Weighted clusters for the spin-1/2 Heisenberg model on a four-coordinated tetragonal net, J = (0.6, 1)

Spins 1/2 sit on an infinite four-coordinated tetragonal net. Its 3D cell has eight sites (A1 to A8), and A8(−1,0,−1) is A8 shifted by (−1,0,−1) cells. Each cell's 16 bonds form two symmetry classes:
class 1, J₁ = 0.6: A1–A2, A1–A4, A2–A6, A3–A5, A3–A8(−1,0,−1), A4–A6(0,0,2), A5–A7, A7–A8(−1,0,1) (making chains)
class 2, J₂ = 1: A1–A8, A1–A8(0,−1,0), A2–A3, A2–A3(1,0,0), A4–A7(0,−1,0), A4–A7(1,−1,0), A5–A6(0,0,1), A5–A6(0,1,1) (making chains)
H = Σ J Sᵢ·Sⱼ counts each bond once, with ħ = 1. Bound the ground-state energy per site, e.

Bounds are rounded outwards (lower ones down, upper ones up). Unless stated otherwise, gaps and percentages come from the printed numbers.

Let c₁, c₂ be the means of ⟨S·S⟩ over each class. Then e = 0.6 c₁ + c₂. Adding angular momenta shows c₁ + 2c₂ ≥ −5/4 on a three-arm star (A1, A2, A8, A8(0,−1,0)) and 2c₁ + 2c₂ ≥ −3/2 on a four-arm star (A1, A2, A4, A8, A8(0,−1,0)). Multiplying by 0.4 and 0.1 and summing gives e ≥ −0.6500.

Any state bounds e from above. These repeat a unit along the given cell vectors, perhaps with commuting or disjoint gates on top, so that interval arithmetic can evaluate them on the infinite lattice.
optimized unit | repeated by | e ≤
eight unentangled spins | (1,0,0) (0,1,0) (0,0,1) | −0.4 + 10⁻⁶
eight spins with 16 commuting gates exp(−iθSᶻSᶻ), one a bond, in local axes | (1,0,0) (0,1,0) (0,0,1) | −0.5224
two 12-site clusters | (2,−1,0) (1,1,0) (0,0,1) | −0.4915
one 16-site cluster joined by four 4-site gates | (1,0,1) (1,0,−1) (0,1,1) | −0.5226

For Anderson's cluster bound, spread one cell's total couplings, 4.8 for c₁ and 8 for c₂, over the matching terms in a cluster, to make an operator W. Averaged over its symmetry copies, ⟨W⟩ = 8e in the ground state, so e ≥ λ/8 for its lowest eigenvalue λ. The weights can be tuned, and other terms added with weights that cancel over equivalent places, since neither changes that average. These are six of 48 clusters tried with tuned weights, each the best trade-off of bound and simplicity in its size range, except IV, picked as a weaker contrast:
I, A1 with its four neighbours: A1, A2, A4, A8, A8(0,−1,0)
II, a class-2 bond with its six neighbours: A1, A8, A2, A3(1,0,1), A4, A7(1,0,−1), A1(0,1,0), A8(0,−1,0)
III, A1 with its four neighbours and six further sites: A1, A2, A4, A8, A8(0,−1,0), A3(1,0,0), A7(1,−1,0), A3(1,0,1), A7(1,−1,−1), A3, A7(0,−1,0)
IV, an octagon with four of its 16 neighbours: A1, A2, A3, A5, A6(0,1,1), A4(0,1,−1), A7(1,0,−1), A8, A1(0,1,0), A3(1,0,0), A6(0,0,1), A7(0,0,−1)
V, A1 with its four neighbours and eight further sites: A1, A2, A4, A8, A8(0,−1,0), A3(1,0,0), A7(1,−1,0), A3(1,0,1), A7(1,−1,−1), A3, A7(0,−1,0), A1(0,1,0), A1(0,−1,0)
VI, an octagon with eight of its 16 neighbours: A1, A2, A3, A5, A6(0,0,1), A4(0,0,−1), A7(1,−1,−1), A8(0,−1,0), A4, A6, A1(0,0,−1), A2(0,0,1), A8, A3(1,0,0), A5(0,−1,0), A7(0,−1,−1)

The table has certified lower bounds on e, with the number of free weights in brackets. The gap is from a row's best bound to the best trial state's energy, relative to that energy's magnitude, 0.5226.
cluster | sites | bonds by class | equal weights | tuned weights | added pair terms | added four-site terms | gap | seconds
I | 5 | 2+2 | −0.6154 | none free | none free | none free | 18% | <0.1
II | 8 | 4+3 | −0.6346 | −0.6129 (2) | −0.6112 (4) | −0.6112 (10) | 17% | 0.2
III | 11 | 4+6 | −0.6781 | −0.6042 (3) | −0.5928 (10) | −0.5923 (28) | 13% | 2
IV | 12 | 4+8 | −0.6396 | −0.6337 (1) | −0.6158 (4) | −0.6156 (14) | 18% | 0.9
V | 13 | 4+8 | −0.6397 | −0.5871 (4) | −0.5735 (14) | not run | 9.7% | 2
VI | 16 | 8+8 | −0.6296 | −0.6068 (3) | −0.5881 (13) | not run | 13% | 23
On V, tuned weights close 45% of the gap from −0.6397 and added pair terms 12%. The 11 sites of III beat the 12 of IV by 0.0233.

Number the sites of V from 1 to 13. Each row's terms share its weight evenly.
for | terms | equal weight | mean in a ground state of that W | tuned weight
c₁ | 1–2, 1–3 | 2.4 | −0.317 | 4
c₁ | 4–8, 5–9 | 2.4 | −0.519 | 0.8
c₂ | 1–4, 1–5 | 2 | −0.247 | 5.2
c₂ | 2–6, 3–7 | 2 | −0.446 | 0.9
c₂ | 2–10, 3–11 | 2 | −0.446 | 0.8
c₂ | 4–12, 5–13 | 2 | −0.418 | 1.1
Equal weights let c₂ be −0.446 on 2–6 but −0.247 on the equivalent 1–4. Tuning gives these two terms the weights 0.45 and 2.6, and both means become −0.398 in a mixture of the tuned W's lowest states. For total Sᶻ = 1/2, 3/2, 5/2, 7/2, 9/2, W's lowest levels are −4.6973, −4.6973, −4.6973, −4.1079, −3.4328, and no other sector goes below the least of them. With these rounded weights, interval Cholesky factorization proves W ≥ −4.6974, so e ≥ −0.5872. The table's −0.5871 comes from a separate certificate, with the weights tuned to seven decimals.

That optimum still tells apart operators that the lattice makes equivalent. Added terms equalize the sets (a), (b) and (c) in turn, each the best of up to four tried, using six of the ten further free weights.
set | added terms | mean just before its turn | weight
(a) | S·S on 1–10, 1–11 | 0.181 | −1.48
(a) | S·S on 2–5, 3–4 | 0.209 | 0.8
(a) | S·S on 8–12, 9–13 | 0.246 | 0.68
(b) | S·S on 1–12, 1–13 | 0.202 | −1.88
(b) | S·S on 4–5 | 0.214 | 1.17
(b) | S·S on 6–10, 7–11 | 0.247 | 0.71
(c) | S·S on 1–6, 1–7 | 0.175 | −0.93
(c) | S·S on 1–8, 1–9 | 0.170 | −1.08
(c) | S·S on 2–4, 3–5 | 0.207 | 2.01
The six earlier weights are now 4.47, 0.33, 6.6, 0.5, 0.5, 0.4. With this rounding, W ≥ −4.5899, so e ≥ −0.5738, a gain of 0.0134. With unrounded weights, the three steps bring 37%, 24% and 39% of the gain. The table's −0.5735 comes from a separate certificate, with all 14 free weights tuned to seven decimals.

The best lower bound is the table's entry for V with added pair terms, whose certificate isn't printed. So −0.5735 ≤ e ≤ −0.5226, which is 0.1226 to 0.1735 below the unentangled state's −0.4. Quantum Monte Carlo on 768 sites at temperature 1/40 gives an uncertified −0.5361 ± 0.0001, 73% of the way from the lower bound to the upper.
uncertified mean | optimum of cluster V | best trial state | difference × coefficient in e
c₁ | −0.2890 | −0.2242 | 0.0389
c₂ | −0.4000 | −0.3881 | 0.0119
The last column adds up to 0.0508, which differs from cluster V's gap of 0.0509 owing to rounding.

Retuning cluster V, without added terms, at other values of J₁ gives these bounds, beside its uncertified means:
J₁ | e ≥ | c₁ | c₂
0 | −0.4672 | 0.03 | −0.47
0.2 | −0.4906 | −0.16 | −0.46
0.4 | −0.5308 | −0.24 | −0.43
0.8 | −0.6556 | −0.37 | −0.36
1 | −0.7324 | −0.40 | −0.33
1.4 | −0.9004 | −0.44 | −0.29
Used as a trial state at another J₁, the original ground state has energy e + (c₁)(J₁ − 0.6), which can't be below that row's bound. Since e ≤ −0.5226, J₁ = 1.4 gives c₁ ≥ (−0.9004 + 0.5226)/0.8 ≥ −0.473 and J₁ = 0 gives c₁ ≤ (−0.4672 + 0.5226)/(−0.6) ≤ −0.092.